Ising model on the garnet lattice, with J₁, J₂, J₃, J₄ and J₅

The infinite garnet lattice has sites (0,2,−3), (−1,0,−2), (3,0,−2), (0,−2,−1), (2,−3,0), (−2,−1,0), (2,1,0), (−2,3,0), (0,2,1), (−3,0,2), (1,0,2), (0,−2,3), repeated with periods (4,4,4), (4,−4,4) and (−4,4,4), with metric R² = x² + y² + z². Each site has a spin σ = ±1, and H = Σ J σᵢσⱼ, counting each pair once, with couplings labelled by symmetry class.

class | R² | example | pairs per site
1 | 6 | (2,1,0) to (0,2,1) | 2
2 | 14 | (−2,−1,0) to (0,2,1) | 4
3 | 16 | (2,−3,0) to (2,1,0) | 1
4 | 20 | (−2,−1,0) to (2,1,0), ends share no class-1 neighbours | 2
5 | 22 | (−2,3,0) to (1,0,2) | 2

Bound the ground-state energy per site, E₀, for (J₁, J₂, J₃, J₄, J₅) = (6, 2, 1, 1, 1), (5, 2, 2, −3, 2), (12, 2, 3, 1, −1) and (3, −2, 1, −1, 1).

With spatial averages C = ⟨σᵢσⱼ⟩, the energy per site is E = 2J₁C₁ + 4J₂C₂ + J₃C₃ + 2J₄C₄ + 2J₅C₅. An inequality that holds in every state of a small cluster can be averaged over all the cluster's symmetry images. That makes it a linear constraint on these moments in any configuration, periodic or not. Below, a, b, c, … are the values on a cluster's sites, in order, and brackets give the classes of their pairs. Each step adds a constraint that the last optimum violates, and minimizes E again. The steps were picked from a wider search, with the final certificate known.

For (6, 2, 1, 1, 1), E = 12C₁ + 8C₂ + C₃ + 2C₄ + 2C₅. Term by term, E ≥ −25 at the moments (C₁, C₂, C₃, C₄, C₅) = (−1, −1, −1, −1, −1).
On the triangle a (−2,−1,0), b (0,2,1), c (1,0,2) [bc in class 1; ab, ac in 2], ⟨(a+b+c)²⟩ = 3 + 2C₁ + 4C₂ ≥ 1, as the sum is odd, so L₁ = 1 + C₁ + 2C₂ ≥ 0. It was −2 at the last optimum; now linear programming gives E ≥ −17 at (−1, 0, −1, −1, −1).
On the equilateral triangle a (2,1,0), b (0,2,1), c (1,0,2) [all pairs in class 1], (a+b+c)² ≥ 1 gives L₂ = 1 + 3C₁ ≥ 0. It was −2; now E ≥ −35/3 at (−1/3, −1/3, −1, −1, −1).
On (−2,−1,0), (2,1,0), (0,−2,3) [ac in 2; ab in 4; bc in 5], (a+b+c)² ≥ 1 gives L₃ = 1 + C₂ + C₄ + C₅ ≥ 0. It was −4/3; now E ≥ −9 at (−1/3, −1/3, −1, −1, 1/3).
On (2,−3,0), (2,1,0), (1,0,2) [bc in 1; ac in 2; ab in 3], (a+b+c)² ≥ 1 gives L₄ = 1 + C₁ + C₂ + C₃ ≥ 0. It was −2/3; now E ≥ −25/3 at (−1/3, −1/3, −1/3, −1, 1/3).
On a (−1,0,−2), b (−2,−1,0), c (−2,3,0), d (0,2,1), e (1,0,2) [ab, cd, de in 1; ac, ad, bd, be in 2; bc in 3; ae in 4; ce in 5], ⟨(a+b+c+d+e)²⟩ = 5 + 6C₁ + 8C₂ + 2C₃ + 2C₄ + 2C₅ ≥ 1, so L₅ = 2 + 3C₁ + 4C₂ + C₃ + C₄ + C₅ ≥ 0. It was −4/3; now E ≥ −7 at (−1/3, −1/3, 1, −1, 1/3).
On a (−1,0,−2), b (−2,−1,0), c (2,1,0), d (0,2,1), e (1,0,2) [ab, cd, ce, de in 1; ac, ad, bd, be in 2; ae, bc in 4], ⟨(a+b+c+d+e)²⟩ = 5 + 8C₁ + 8C₂ + 4C₄ ≥ 1, so L₆ = 1 + 2C₁ + 2C₂ + C₄ ≥ 0. It was −4/3, but (−1/3, −1/3, 1, 1/3, −1) still reaches −7.
On (3,0,−2), (2,1,0), (0,2,1) [ab, bc in 1; ac in 5], (a+b+c)² ≥ 1 gives L₇ = 1 + 2C₁ + C₅ ≥ 0. It was −2/3; now E ≥ −19/3 at (−1/3, −1/3, 1/3, 1/3, −1/3).
The certificate is E + 19/3 = L₁ + (4/3)L₂ + L₅ + L₆ + L₇, in which no term is negative. From above, a search of periodic cells suggests σ = −1 only at (−1,0,−2), (3,0,−2), (0,−2,−1), (1,0,2), (5,0,2), (0,2,5), with periods (4,4,4), (4,−4,4), (−4,4,4) (12-site cell). Per cell 16 of 24, 32 of 48, 4 of 12, 8 of 24 and 16 of 24 pairs are antiparallel, which matches the optimum, so E₀ = −19/3.
Relative to the ordering energy (a uniformly random configuration’s energy minus this one’s), 19/3, the gap went 295%, 168%, 84%, 42%, 32%, 11%, 11%, 0, and dropping one constraint reopens it to 11% (L₁), 26% (L₂), 11% (L₅), 11% (L₆) or 11% (L₇). For general couplings the multipliers are 2J₂ − J₃ − 2J₄ on L₁, (2J₁ − 2J₂ + 2J₃ − 2J₄ − 4J₅)/3 on L₂, J₃ on L₅, 2J₄ − J₃ on L₆ and 2J₅ − J₃ on L₇. Varying J₅ alone, the proof holds for 1/2 ≤ J₅ ≤ 2.

For (5, 2, 2, −3, 2), E = 10C₁ + 8C₂ + 2C₃ − 6C₄ + 4C₅. With L₁ to L₇, E ≥ −14 at (−1/3, −1/3, −1/3, 1, −1/3).
On a (−2,−1,0), b (−2,3,0), c (0,2,1), d (−3,0,2), e (1,0,2) [ad, bc, ce in 1; ac, ae, bd, cd in 2; ab, de in 3; be in 5], ⟨(a+b+c+d+e)²⟩ = 5 + 6C₁ + 8C₂ + 4C₃ + 2C₅ ≥ 1, so L₈ = 2 + 3C₁ + 4C₂ + 2C₃ + C₅ ≥ 0. It was −4/3; now E ≥ −13 at (0, −1/2, 1/2, 1, −1).
On (−2,−1,0), (2,1,0), (1,0,2) [bc in 1; ac in 2; ab in 4], (a−b+c)² ≥ 1 gives L₉ = 1 − C₁ + C₂ − C₄ ≥ 0. It was −1/2; now E ≥ −38/3 at (−1/3, −1/3, 1/3, 1, −1/3).
The certificate is E + 38/3 = (5/3)L₁ + 3L₇ + L₈ + (2/3)L₉ + (16/3)(1 − C₄). Take σ = −1 only at (0,−2,−1), (−2,3,0), (2,5,0), (0,2,1), (0,−2,3), (0,2,5), with periods (4,4,4), (4,−4,4), (−4,4,4) (12-site cell). Per cell 16 of 24, 32 of 48, 4 of 12, 0 of 24 and 16 of 24 pairs are antiparallel, which matches the optimum, so E₀ = −38/3.
Relative to the ordering energy, 38/3, the gap went 11%, 2.6%, 0, and dropping one constraint reopens it to 16% (L₇), 11% (L₈) or 2.6% (L₉). Dropping just L₁ costs nothing. As C₂ = −1/3 + (1/3)L₁ + (1/3)L₉ − (1/3)(1 − C₄), any configuration within ε of E₀ has −1/3 − (1/16)ε ≤ C₂ ≤ −1/3 + (1/2)ε.

For (12, 2, 3, 1, −1), E = 24C₁ + 8C₂ + 3C₃ + 2C₄ − 2C₅. With L₁ to L₉, E ≥ −13 at (−1/3, −1/3, −1/3, 1/3, 1).
On the sites of L₃, (a−b+c)² ≥ 1 gives L₁₀ = 1 + C₂ − C₄ − C₅ ≥ 0. It was −2/3; now E ≥ −115/9 at (−1/3, −1/9, −5/9, −1/9, 1).
On (−2,−1,0), (−2,3,0), (1,0,2) [ac in 2; ab in 3; bc in 5], (a+b−c)² ≥ 1 gives L₁₁ = 1 − C₂ + C₃ − C₅ ≥ 0. It was −4/9; now E ≥ −37/3 at (−1/3, −1/5, −7/15, 1/15, 11/15).
On a (0,−2,−1), b (4,2,−1), c (2,−3,0), d (2,1,0), e (4,−2,1), f (0,2,1), g (1,0,2) [ac, bd, ce, df, dg, fg in 1; ad, ag, cg, de, eg in 2; cd in 3; af, be in 4; ae, bf in a further class 4′, with R² = 20; bg in 5; bc, cf in a further class 6, with R² = 30; ab, ef in a further class 7, with R² = 32], ⟨(a−b+c+d+e+f+g)²⟩ = 7 + 8C₁ + 10C₂ + 2C₃ − 2C₅ ≥ 1, so L₁₂ = 3 + 4C₁ + 5C₂ + C₃ − C₅ ≥ 0. It was −8/15; now E ≥ −107/9 at (−1/3, −1/9, −5/9, −1/9, 5/9).
The certificate is E + 107/9 = (47/9)L₂ + L₄ + 2L₆ + (7/6)L₁₁ + (5/6)L₁₂. Take σ = −1 only at (0,−2,−5), (−2,1,−4), (2,3,−4), (0,2,−3), (3,0,−2), (0,−2,−1), (−2,−1,0), (2,5,0), (0,2,1), (5,0,2), (3,4,2), (4,2,3), (2,−1,4), (−2,5,4), (0,2,5), (−1,0,6), (1,4,6), (1,0,10), with periods (8,0,0), (0,8,0), (4,4,12) (36-site cell). Per cell 48 of 72, 80 of 144, 28 of 36, 40 of 72 and 16 of 72 pairs are antiparallel, which matches the optimum, so E₀ = −107/9.
Relative to the ordering energy, 107/9, the gap went 9.3%, 7.5%, 3.7%, 0, and dropping one constraint reopens it to 82% (L₂), 13% (L₆), 6.5% (L₁₁) or 3.7% (L₁₂). Dropping just L₄ costs nothing. The simpler choice of σ = −1 only at (−1,0,−2), (2,1,0), (−2,3,0), (0,2,1), (5,0,2), (0,−2,3), with periods (4,4,4), (4,−4,4), (−4,4,4) (12-site cell) has moments (−1/3, 1/3, −1, −1, −1/3), so the certificate's nonzero term is L₁₂ = 8/3, and it lies (5/6)·(8/3) = 20/9 above the lower bound.

For (3, −2, 1, −1, 1), E = 6C₁ − 8C₂ + C₃ − 2C₄ + 2C₅. With L₁ to L₁₂, E ≥ −13 at (−1/3, 1, −1/3, 1, −1/3).
On the sites of L₁, (b+c−a)² ≥ 1 gives L₁₃ = 1 + C₁ − 2C₂ ≥ 0. It was −4/3; now E ≥ −9 at (0, 1/2, −1, 1, −1).
On the sites of L₃, (b+c−a)² ≥ 1 gives L₁₄ = 1 − C₂ − C₄ + C₅ ≥ 0. It was −3/2; now E ≥ −7 at (−1/3, 1/3, −1, 1/3, −1/3).
On the sites of L₆, ⟨(c+d+e−a−b)²⟩ = 5 + 8C₁ − 8C₂ − 4C₄ ≥ 1, so L₁₅ = 1 + 2C₁ − 2C₂ − C₄ ≥ 0. It was −2/3; now E ≥ −45/7 at (−1/7, 3/7, −1, −1/7, −5/7).
On the sites of L₁₁, (a+b+c)² ≥ 1 gives L₁₆ = 1 + C₂ + C₃ + C₅ ≥ 0. It was −2/7; now E ≥ −43/7 at (−1/7, 3/7, −5/7, −1/7, −5/7).
On a (0,2,−3), b (−1,0,−2), c (3,0,−2), d (1,4,−2), e (0,−2,−1), f (4,2,−1), g (2,−3,0), k (2,1,0), l (2,5,0), m (4,−2,1), o (0,2,1), p (1,0,2), r (5,0,2), s (3,4,2), t (4,2,3), add these lines, whose means follow the arrows:
  3(dl + eg + gm + ls) + 2(cf + ck + fk + ko + kp + op) + ad + be + mr + st − 2(ab + rt) → 24C₁
  −(ac + ak + bk + bo + fr + kr + kt + pt) − 2(cg + dk + ek + fl + gp + km + ks + lo) − 3(ce + cm + df + do + ep + fs + mp + os) → −48C₂
  2(ao + bc + ft + pr) − 2(gk + kl) → 4C₃
  −2(af + bp + cd + cr + eo + fm + ot + ps) → −16C₄
  2(al + bg + gr + lt) → 8C₅
  3(ds + em) + cp + fo − 2(ae + bd + mt + rs) → 0, in class 4′
  ap + bf + ct + or − (cl + fg + go + lp) → 0, in class 6
  as + bm + dt + er − (ag + bl + gt + lr) → 0, in a further class 8, with R² = 38
Over 2¹⁵ states the least sum is −28, so L₁₇ = 7 + 6C₁ − 12C₂ + C₃ − 4C₄ + 2C₅ ≥ 0. It was −4/7; now E ≥ −77/13 at (−3/13, 5/13, −11/13, −3/13, −7/13).
The certificate is E + 77/13 = (8/13)L₇ + (20/13)L₁₃ + (6/13)L₁₅ + (8/13)L₁₆ + (5/13)L₁₇. Take σ = −1 only at (3,0,−2), (0,−2,−1), (−2,−1,0), (2,1,0), (1,0,2), (0,2,5), with periods (4,4,4), (4,−4,4), (−4,4,4) (12-site cell). Per cell 16 of 24, 16 of 48, 12 of 12, 16 of 24 and 16 of 24 pairs are antiparallel, and the moments are (−1/3, 1/3, −1, −1/3, −1/3), so −77/13 ≤ E₀ ≤ −17/3. The gap, (5/13)·(2/3) = 10/39, comes from L₁₇ = 2/3. The search did not close it.
Relative to the ordering energy, 17/3, the gap went 129%, 59%, 24%, 13%, 8.4%, 4.5%, and dropping one constraint widens it to 12% (L₇), 14% (L₁₃), 5.9% (L₁₅), 5.9% (L₁₆) or 8.4% (L₁₇).

The searches whose results were kept took 1 s.